Error bounds on the spatial extent of 1,2,5-thiadiazole

1,2,5-Thiadiazole, C₂H₂N₂S, is the planar ring S–N–CH–CH–N, numbered 1 to 5 in that order. The ring atoms lie on a circle in the yz plane, with z pointing from its centre to S1 and numbers increasing from +z towards +y, and outside bonds are radial. Its bonds, and their symmetric copies, are S1–N2 = 1.66, N2–C3 = 1.31, C3–C4 = 1.44 and C–H = 1.09 Å. Ĥ is the Coulomb Hamiltonian of 6 π electrons (38 more are frozen) in 5 orbitals: π₁² π₂² π₃² of Hartree–Fock (RHF) in cc-pVDZ, and the 2 virtual π combinations closest to the STO-3G space. Its rounded integrals define a finite-basis problem, not the continuum one. Energies are in mEh, with totals counted from E(RHF) = −583.302 Eh. The Fock levels are π₁ −596 (26% on S1), π₂ −428 (38% each on N2 and N5), π₃ −369 (59% on S1), π₄ 160 (29% each on N2 and N5) and π₅ 312 (38% each on C3 and C4). Percentages are uncertified weights of orbitals on atoms and, below, of vectors in excitations i → a of the RHF determinant (only the largest are listed).

ψ is the lowest of 28 ¹A₁ states (in C₂v), and A is the spatial extent, Σr² over the 6 active electrons, about the centre of nuclear charge (in a₀²). Operators are projected on these states. Atomic orbitals are the valence STO-3G functions, projected on the active orbitals and Löwdin-orthogonalized. Enclose ⟨A⟩ in ψ from the means E, a and standard deviations σ, Δ of Ĥ, A in trial states φ: the normalized Møller–Plesset wavefunctions through a given order. A sharp floor under the second level may be used. Bounds are rounded outwards. Widths are taken from the printed bounds; other table entries, intermediate steps and diagnostics use unrounded values.

As an exception, ratios quoted in the text come from the printed numbers. Bounds on sin θ and the margin after ± are rounded up, and the worst-case cos θ down.

The one-electron matrix of A has the rounded eigenvalues 7.669, 8.04, 8.686, 9.812, 10.383. Filling the unrounded ones from either end with 3 pairs gives A₋ = 48.78 ≤ A ≤ A₊ = 57.77. Shell by shell, RHF gives 2×8.199 (π₁) + 2×8.721 (π₂) + 2×10.165 (π₃) ≈ 54.17. The determinant's Δ² = 2×0.862² (π₂ → π₅) + 2×0.609² (π₁ → π₄) + 2×0.384² (π₃ → π₄) ≈ 1.59², and its σ² = 210² is 24% π₁ π₂ → π₄ π₅, 22% π₂² → π₄² and 13% π₂ π₃ → π₄ π₅. The second ¹A₁ level (67% π₃ → π₄), rounded down, is β = 227. A verified Cholesky factorization of Ĥ − β plus a rank-one term proves that only ψ lies below it (this step needs the whole matrix, and is not timed below).

Write ψ = φ cos θ + χ sin θ, with χ ⊥ φ. Any admixture of levels above β adds to the spread of φ's energy, so (Temple, Eckart) tan θ ≤ σ/(β − E), which for order 1 is 90.69/(227 + 44.6): at worst, sin θ = 0.317 and cos θ = 0.9484. If B ⪰ 0 has mean b in φ, Cauchy–Schwarz gives ⟨B⟩ ≥ ⟨ψ|B|φ⟩²/b ≥ (b cos θ − Δ sin θ)²/b for a positive bracket (Weinhold). Here a = 54.146 and Δ = 1.431. For B = A − 48.78 the bracket is 5.366×0.9484 − 1.431×0.317 = 4.635, so ⟨A⟩ ≥ 48.78 + 4.635²/5.366 ≈ 52.78. For B = 57.77 − A the bracket is 3.624×0.9484 − 1.431×0.317 = 2.983, so ⟨A⟩ ≤ 57.77 − 2.983²/3.624 ≈ 55.32. Without Δ, the bound a ± (A₊ − A₋) sin θ = 54.146 ± 2.85 is 2.2 times as wide.

The same steps for each trial state, with the milliseconds taken to find it, give:
φ | dimension | ms | E | σ | a | Δ | sin θ ≤ | lower | upper
RHF | 1 | <0.1 | 0.0 | 210 | 54.169 | 1.59 | 0.679 | 50.32 | 57.09
order 1 | 16 | <0.1 | −44.6 | 90.7 | 54.146 | 1.43 | 0.317 | 52.78 | 55.32
order 2 | 28 | <0.1 | −53.1 | 45.2 | 54.144 | 1.38 | 0.160 | 53.58 | 54.66
order 3 | 28 | <0.1 | −55.2 | 23.8 | 54.143 | 1.36 | 0.0840 | 53.88 | 54.40
order 4 | 28 | 0.1 | −55.8 | 12.6 | 54.143 | 1.35 | 0.0444 | 54.01 | 54.27
order 6 | 28 | 0.1 | −56.0 | 3.30 | 54.143 | 1.34 | 0.0117 | 54.110 | 54.175
order 8 | 28 | 0.2 | −56.0 | 0.765 | 54.142 | 1.34 | 0.00271 | 54.135 | 54.150

The RHF value, 54.1693, is first excluded by order 8, and that proves that correlation in this space lowers ⟨A⟩ by 0.019 to 0.035 a₀². The width at order 8 is 55% of 0.0272, the distance from RHF's 54.1693 to the uncertified true 54.1421.

Diagonalization (uncertified) gives E₀ = −55.97 and ⟨A⟩ = 54.1421, and locates the slack. For some of the trial states, the table compares the bound on sin θ that an exact E₀ would allow with the true value, and then shows what the error χ is made of and how much it changes ⟨A⟩:
φ | E − E₀ | Eckart's √((E − E₀)/(β − E₀)) | true sin θ | χ | unsigned cosine of χ and (A − a)φ | linear term, sin 2θ ⟨χ, Aφ⟩ | ⟨A⟩ − a
order 1 | 11 | 0.21 | 0.13 | 87% doubles | 0.025 | 0.0092 | −0.0043
order 2 | 2.8 | 0.11 | 0.067 | 75% doubles | 0.011 | 0.0021 | −0.0017
order 3 | 0.76 | 0.052 | 0.036 | 64% doubles | 0.0022 | 0.00021 | −0.00090
order 4 | 0.21 | 0.027 | 0.019 | 57% doubles | 0.011 | −0.00053 | −0.00082
order 6 | 0.013 | 0.0068 | 0.0047 | 51% doubles | 0.045 | −0.00057 | −0.00058

At order 2, the bound on sin θ is 2.4 times the truth: it allows for an error only 283 above E₀, while the root-mean-square excitation is 675. For order 2, (A − a)φ is 90% singles and χ mainly doubles, and taking the two as parallel overstates the linear term 91-fold.

With order 8's sin θ ≤ 0.00271, other observables are bounded too:
observable | range | RHF | a | Δ | lower | upper
N2–C3 spin correlation, the scalar product of the π spins on the two atoms, averaged over its C₂v images | [−0.75, 0.25] | −0.2576 | −0.3711 | 0.303 | −0.3728 | −0.3694
π population of C4, the number of electrons in its atomic orbital, averaged over its C₂v images | [0, 2] | 0.9732 | 0.9798 | 0.351 | 0.9778 | 0.9817